Seven quantum particles joined as a network of 9 bonds: bounds from springs

Seven distinguishable particles of mass 1 move in the three-dimensional continuum at zero total momentum. They are bonded along 12, 15, 23, 25, 26, 34, 37, 45, 67, and H = Σpᵢ²/2mᵢ + Σ_bonds v(r), with ħ = 1. Bound the ground-state energy E for v = ln r and v = r.

Bounds are rounded outwards (lower ones down, upper ones up), and the constants in their formulas in the safe direction. Percentages come from the printed numbers.

If the kinetic energy is at least Σap², with each p conjugate to its bond, then E is at least the sum of the lowest levels e(a) of ap² + v. The naive split divides each particle's 1/2m equally among its bonds. Any springs kr²/2 on the bonds give a split that wastes nothing: if their ground state has ⟨r²⟩ = (3/2)D on a bond, then a = kD²/2 and p = Σₗ⟨rₗ·r⟩pₗ/⟨r²⟩ (optimized Hall–Post). In the tables D, a and e are rounded down in turn, and sums count each bond of a row. For k = 1 the normal modes' z = ω² solve z⁶ − 18z⁵ + 128z⁴ − 458z³ + 863z² − 804z + 287 = 0, and are 0.964, 1.53, 2.64, 3.41, 3.89, 5.57, so Σω = ΣD ≈ 10.02.
bonds | naive a | D | a
12 | 1/4 + 1/8 = 3/8 | 1.081509 | 0.584830
15 | 1/4 + 1/6 = 5/12 | 1.107643 | 0.613436
23 | 1/8 + 1/6 = 7/24 | 1.034438 | 0.535030
25 | 1/8 + 1/6 = 7/24 | 1.000551 | 0.500551
26 | 1/8 + 1/4 = 3/8 | 1.136335 | 0.645628
34 | 1/6 + 1/4 = 5/12 | 1.150152 | 0.661424
37 | 1/6 + 1/4 = 5/12 | 1.161457 | 0.674491
45 | 1/4 + 1/6 = 5/12 | 1.152836 | 0.664515
67 | 1/4 + 1/4 = 1/2 | 1.196183 | 0.715426

For v = ln r, scaling gives e(a) ≥ 1.04433 + (ln a)/2. The best springs obey k ∝ 1/D, solved by iteration (0.06 s) and rounded.
bond | naive e | e at k = 1 | tuned k | D | a | e
12 | 0.5539 | 0.7761 | 0.91 | 1.13306 | 0.58414 | 0.7755
15 | 0.6065 | 0.7999 | 0.88 | 1.16946 | 0.60176 | 0.7903
23 | 0.4282 | 0.7316 | 0.95 | 1.08875 | 0.56305 | 0.7571
25 | 0.4282 | 0.6983 | 1 | 1.03227 | 0.53279 | 0.7295
26 | 0.5539 | 0.8255 | 0.83 | 1.24453 | 0.64277 | 0.8233
34 | 0.6065 | 0.8376 | 0.82 | 1.25772 | 0.64856 | 0.8278
37 | 0.6065 | 0.8474 | 0.8 | 1.29143 | 0.66711 | 0.8419
45 | 0.6065 | 0.8399 | 0.82 | 1.25712 | 0.64794 | 0.8273
67 | 0.6977 | 0.8768 | 0.76 | 1.35443 | 0.69710 | 0.8639
Summing over bonds gives E ≥ 5.0879 (naive), 7.2331 (k = 1) and 7.2366 (tuned k). Parabolas α + 0.418 kr²/2 that touch v lie above it, so envelope theory gives Σα + (3/2)Σω ≤ 0.1024 + 13.9268 × √0.418, and E ≤ 9.1065. A Gaussian with variances sD has ⟨H⟩ ≤ 3.4817/s + 4.5 ln s + 4.1006, so E ≤ 7.4461 at s = 0.774. Write it as exp(−ρ²/4s). Any function of this hyperradius ρ sees at most −0.77372∇² + 9 ln ρ − 8.6514 in 18 dimensions, the operator that reproduces those terms, so E ≤ 7.4048.
Thus 7.2366 ≤ E ≤ 7.4048. Relative to ⟨T⟩ = 4.5, the three splits fall short by 51%, 3.8% and 3.7%, and the envelope misses by 38%. Tuning the springs closes 2% of the gap left at k = 1.

For v = r, scaling gives e(a) ≥ 2.3381 a^(1/3). The best springs obey k ∝ 1/√D, solved by iteration (0.07 s) and rounded.
bond | naive e | e at k = 1 | tuned k | D | a | e
12 | 1.686 | 1.95526 | 0.96 | 1.102920 | 0.583887 | 1.95421
15 | 1.746 | 1.98664 | 0.95 | 1.132606 | 0.609328 | 1.98219
23 | 1.550 | 1.89811 | 0.98 | 1.056428 | 0.546859 | 1.91200
25 | 1.550 | 1.85643 | 1 | 1.013805 | 0.513900 | 1.87279
26 | 1.686 | 2.02080 | 0.93 | 1.177507 | 0.644733 | 2.01986
34 | 1.746 | 2.03715 | 0.92 | 1.194167 | 0.655976 | 2.03154
37 | 1.746 | 2.05047 | 0.91 | 1.213648 | 0.670188 | 2.04610
45 | 1.746 | 2.04031 | 0.92 | 1.195520 | 0.657463 | 2.03307
67 | 1.855 | 2.09114 | 0.9 | 1.255495 | 0.709320 | 2.08518
Summing over bonds gives E ≥ 15.311 (naive), 17.93631 (k = 1) and 17.93694 (tuned k). Parabolas α + 0.756 kr²/2 that touch v lie above it, so envelope theory gives Σα + (3/2)Σω ≤ 6.332 + 14.568 × √0.756, and E ≤ 18.999. A Gaussian with variances sD has ⟨H⟩ ≤ 3.6420/s + 15.388 √s, so E ≤ 17.989 at s = 0.607. Functions of its hyperradius see at most −0.80934∇² + 3.6777 ρ in 18 dimensions, so E ≤ 17.978.
Thus 17.93694 ≤ E ≤ 17.978. Relative to the best upper bound, the three splits fall short by 15%, 0.23% and 0.23%, and the envelope misses by 5.7%. Tuning the springs closes 2% of the gap left at k = 1.